Closed-form bounds for a benzenoid C₃₄H₂₀ hydrocarbon of eight rings in the Hubbard model

The molecule is C₃₄H₂₀, with the SMILES c1ccc2c(c1)ccc1cc3ccc4cc5c(ccc6ccc7ccccc7c65)cc4c3cc12. Its 34 carbons, numbered in that order, have one π orbital each, and the 41 bonds are 1–2–3–4–5–6, 7–8–…–29, 30–31–32–33–34, 1–6, 4–34, 5–7, 9–34, 11–32, 14–31, 16–29, 17–30, 20–29 and 23–28. The Hamiltonian is H = −t Σ hᵢⱼ + U Σ nᵢ↑nᵢ↓, where hᵢⱼ = Σσ (c†ᵢσ cⱼσ + h.c.) hops along a bond. Here t = 1 and U = 12, so energies are in units of t.

We bracket E₀, the lowest energy of this finite lattice model with 34 π electrons, from the bond graph and its spectrum. Working figures are rounded, while bounds come from interval arithmetic.

Bounds are rounded outwards (lower ones down, upper ones up), and working figures to the nearest. Gaps and percentages come from the printed bounds.

The graph is bipartite, with the 17 atoms 1, 3, 5, 8, 10, 12, 14, 16, 18, 20, 22, 24, 26, 28, 30, 32 and 34 on one sublattice and 17 on the other, so by Lieb's theorem the ground state has spin 0. Its adjacency matrix A has no zero eigenvalues, and the eigenvalues are ±x, where y = x² solves y¹⁷ − 41y¹⁶ + 758y¹⁵ − … − 2116 = 0. So x = 2.5698, 2.4683, 2.2849, 2.0508, 1.8388, 1.6351, 1.5391, 1.4142 (twice), 1.2358, 1.2208, 1.0468, 0.9287, 0.7608, 0.6695, 0.5019 and 0.4460. Dropping the repulsion gives E₀ ≥ −2Σx ≥ −48.052.

Langer and Mattis's bound splits H − 102 by spin, into two copies of Tσ + 3Σsᵢ(nᵢσ − ½), where Tσ is one spin's hopping and sᵢ = 2nᵢ,−σ − 1 = ±1 is conserved. With s the diagonal matrix of those signs, each is at least −½tr√(A² + 9 − 3(As + sA)). Changing sign on one sublattice reverses only the last term, so by concavity it can be dropped:
E₀ ≥ 102 − tr√(A² + 9) ≈ 102 − 2(3.9502 + 3.8849 + 3.7710 + 3.6340 + 3.5187 + 3.4167 + 3.3718 + 2×3.3166 + 3.2446 + 3.2389 + 3.1774 + 3.1405 + 3.0950 + 3.0738 + 3.0417 + 3.0330) = −12.4508, and the certified bound is E₀ ≥ −12.451.

Counting closed walks avoids the eigenvalues. From tr A² = 82, Jensen's inequality gives E₀ ≥ 102 − 34√(41/17 + 9) ≥ −12.857. The graph has 41 bonds, 62 two-bond paths, 94 three-bond paths, 14 three-armed stars and eight 6-cycles, so tr A⁴ = 2×41 + 4×62 = 330 and tr A⁶ = 2×41 + 12×62 + 6×94 + 12×14 + 12×8 = 1654. The Gauss rule with these moments of y = x² has nodes at the roots of 562y² − 3647y + 3341, 1.1039 and 5.3855, with weights 23.6140 and 10.3860. It can only overestimate √(y + 9), whose fourth derivative is negative, so E₀ ≥ −12.454, which recovers 99% of the 0.406 that Jensen lost.

For upper bounds, let the two spins fill the negative levels of −A with opposite staggered potentials ±Δ. At Δ = 5.8, with ω = √(x² + Δ²), each eigenvalue ±x contributes −x²/ω to the hopping energy and Δ/ω to the total staggered moment.

x | eigenvalues | ω | x²/ω | Δ/ω
2.5698 | 2 | 6.3438 | 1.0410 | 0.9143
2.4683 | 2 | 6.3034 | 0.9665 | 0.9201
2.2849 | 2 | 6.2338 | 0.8375 | 0.9304
2.0508 | 2 | 6.1519 | 0.6837 | 0.9428
1.8388 | 2 | 6.0845 | 0.5557 | 0.9532
1.6351 | 2 | 6.0261 | 0.4437 | 0.9625
1.5391 | 2 | 6.0007 | 0.3948 | 0.9666
1.4142 | 4 | 5.9699 | 0.3350 | 0.9715
1.2358 | 2 | 5.9302 | 0.2575 | 0.9780
1.2208 | 2 | 5.9271 | 0.2514 | 0.9786
1.0468 | 2 | 5.8937 | 0.1859 | 0.9841
0.9287 | 2 | 5.8739 | 0.1468 | 0.9874
0.7608 | 2 | 5.8497 | 0.0989 | 0.9915
0.6695 | 2 | 5.8385 | 0.0768 | 0.9934
0.5019 | 2 | 5.8217 | 0.0433 | 0.9963
0.4460 | 2 | 5.8171 | 0.0342 | 0.9971

The hopping energy is −13.3754, and the moment per atom is m = 0.96702. Each atom's double occupancy is (1 − mᵢ²)/4, and uneven moments only lower the total, so this spin-density wave's repulsion is at most 102(1 − m²) ≈ 6.6170, and E₀ ≤ −6.758. A self-consistent unrestricted determinant reaches −6.762.

A product of singlets puts the six-electron ground state on the hexagons {1, 2, 3, 4, 5, 6}, {9, 10, 11, 32, 33, 34}, {14, 15, 16, 17, 30, 31} and {20, 21, 22, 23, 28, 29} (at most −1.3998 each) and the two-electron one on 7–8, 12–13, 18–19, 24–25 and 26–27 (6 − √40 = −0.32456 each). The other 12 bonds average to zero, so E₀ ≤ −7.221.

With the product of singlets, −12.451 ≤ E₀ ≤ −7.221, a gap of 72% of that state's binding energy from separate atoms. Redoing the closed-form constructions at other U, with Δ retuned (to 0, the free determinant, for U ≤ 2), gives:

U | E₀ ≥ | ≤ spin-density wave | ≤ product of singlets | gap to the best of these
0.5 | −44.044 | −43.801 | −37.928 | 0.55%
1 | −40.503 | −39.551 | −34.212 | 2.4%
2 | −34.624 | −31.051 | −27.817 | 12%
4 | −26.320 | −18.767 | −18.816 | 40%
8 | −17.148 | −10.004 | −10.553 | 62%
16 | −9.689 | −5.092 | −5.472 | 77%